Eight impenetrable particles of unequal masses

Point particles of masses 1, 4, 4, 1, 4, 4, 4 and 4 keep that order in a hard box of length 1. H = −Σ(1/mᵢ)∂ᵢ², and ψ vanishes at every contact, so this is a billiard in an 8-simplex. Bound its ground energy E, in units of π².

Bounds are rounded outwards (lower ones down, upper ones up). Percentages come from the printed bounds.

Equal masses m are free fermions with E = 204/m, and adding mass lowers E, so 51 ≤ E ≤ 204.

Let s₀, …, s₈ be the gaps. Their product φ is positive, and its local energy Hφ/φ, whose minimum is a lower bound (Barta), is 2/(s₀s₁) + 1/(2s₁s₂) + 1/(2s₂s₃) + 2/(s₃s₄) + 1/(2s₄s₅) + 1/(2s₅s₆) + 1/(2s₆s₇) + 1/(2s₇s₈). Apply AM–GM with the weights (8, 3, 3, 7, 3, 4, 3, 5)/36. The resulting monomial is least at s = (8, 11, 6, 10, 10, 7, 7, 8, 5)/72, so π²E ≥ 8×36³/(5⁵·6⁶·7²¹·8²⁴·10²⁰·11¹¹·12¹²·16⁴·20⁵)^(1/36), or E ≥ 51.04.

Dropping the kinetic energy of every (k + 1)-th particle turns it into a wall that may stand anywhere. A block between walls costs e/length², and by Hölder the blocks together cost at least (Σ∛e)³. Unequal blocks are triangles and tetrahedra, certified by finite elements. Their e and all cube roots are rounded down.

k | frozen particles | blocks' masses and e | cost
1 | 1, 3, 5, 7 | (4) 1/4; (1) 1; (4) 1/4; (4) 1/4 | (0.629 + 1 + 0.629 + 0.629)³ ≥ 24.06
1 | 2, 4, 6, 8 | (1) 1; (4) 1/4; (4) 1/4; (4) 1/4 | (1 + 0.629 + 0.629 + 0.629)³ ≥ 24.06
2 | 1, 4, 7 | (4, 4) 5/4; (4, 4) 5/4; (4) 1/4 | (1.077 + 1.077 + 0.629)³ ≥ 21.55
2 | 2, 5, 8 | (1) 1; (4, 1) 2.812; (4, 4) 5/4 | (1 + 1.411 + 1.077)³ ≥ 42.43
2 | 3, 6 | (1, 4) 2.812; (1, 4) 2.812; (4, 4) 5/4 | (1.411 + 1.411 + 1.077)³ ≥ 59.27
3 | 1, 5 | (4, 4, 1) 6.327; (4, 4, 4) 7/2 | (1.849 + 1.518)³ ≥ 38.17
3 | 2, 6 | (1) 1; (4, 1, 4) 6.027; (4, 4) 5/4 | (1 + 1.819 + 1.077)³ ≥ 59.13
3 | 3, 7 | (1, 4) 2.812; (1, 4, 4) 6.327; (4) 1/4 | (1.411 + 1.849 + 0.629)³ ≥ 58.81
3 | 4, 8 | (1, 4, 4) 6.327; (4, 4, 4) 7/2 | (1.849 + 1.518)³ ≥ 38.17

Each particle moves in k of its k + 1 rows, so E ≥ 24.06 + 24.06 ≥ 48.12, E ≥ (21.55 + 42.43 + 59.27)/2 ≥ 61.62 and E ≥ (38.17 + 59.13 + 58.81 + 38.17)/3 ≥ 64.76. From above, try Πsᵃ, with a power a for each gap.

gap | adjacent Σ1/m | a | Σ(1/m)/(2a − 1) | mean s
s₀ | 1 | 3/2 | 1/2 | 4/34.5 = 0.116
s₁ | 1 + 1/4 = 5/4 | 7/4 | 1/2 | 4.5/34.5 = 0.130
s₂ | 1/4 + 1/4 = 1/2 | 5/4 | 1/3 | 3.5/34.5 = 0.101
s₃ | 1/4 + 1 = 5/4 | 7/4 | 1/2 | 4.5/34.5 = 0.130
s₄ | 1 + 1/4 = 5/4 | 7/4 | 1/2 | 4.5/34.5 = 0.130
s₅ | 1/4 + 1/4 = 1/2 | 5/4 | 1/3 | 3.5/34.5 = 0.101
s₆ | 1/4 + 1/4 = 1/2 | 5/4 | 1/3 | 3.5/34.5 = 0.101
s₇ | 1/4 + 1/4 = 1/2 | 5/4 | 1/3 | 3.5/34.5 = 0.101
s₈ | 1/4 | 1 | 1/4 | 3/34.5 = 0.087

With Σ(2a + 1) = 34.5 and the fourth column's sum, Dirichlet's integral gives π²E ≤ 33.5×32.5×(43/12)/4. A polynomial factor improves on it:

degree | terms | E ≤ | excess over 64.76 | time
0 | 1 | 98.83 | 53% | 7 ms
1 | 9 | 98.10 | 51% | 8 ms
2 | 45 | 89.30 | 38% | 10 ms
3 | 165 | 87.34 | 35% | 40 ms

So 64.76 ≤ E ≤ 87.34, where the lower bound is that of k = 3. The last trial state has the mean gaps (0.122, 0.134, 0.100, 0.135, 0.134, 0.099, 0.099, 0.098, 0.079).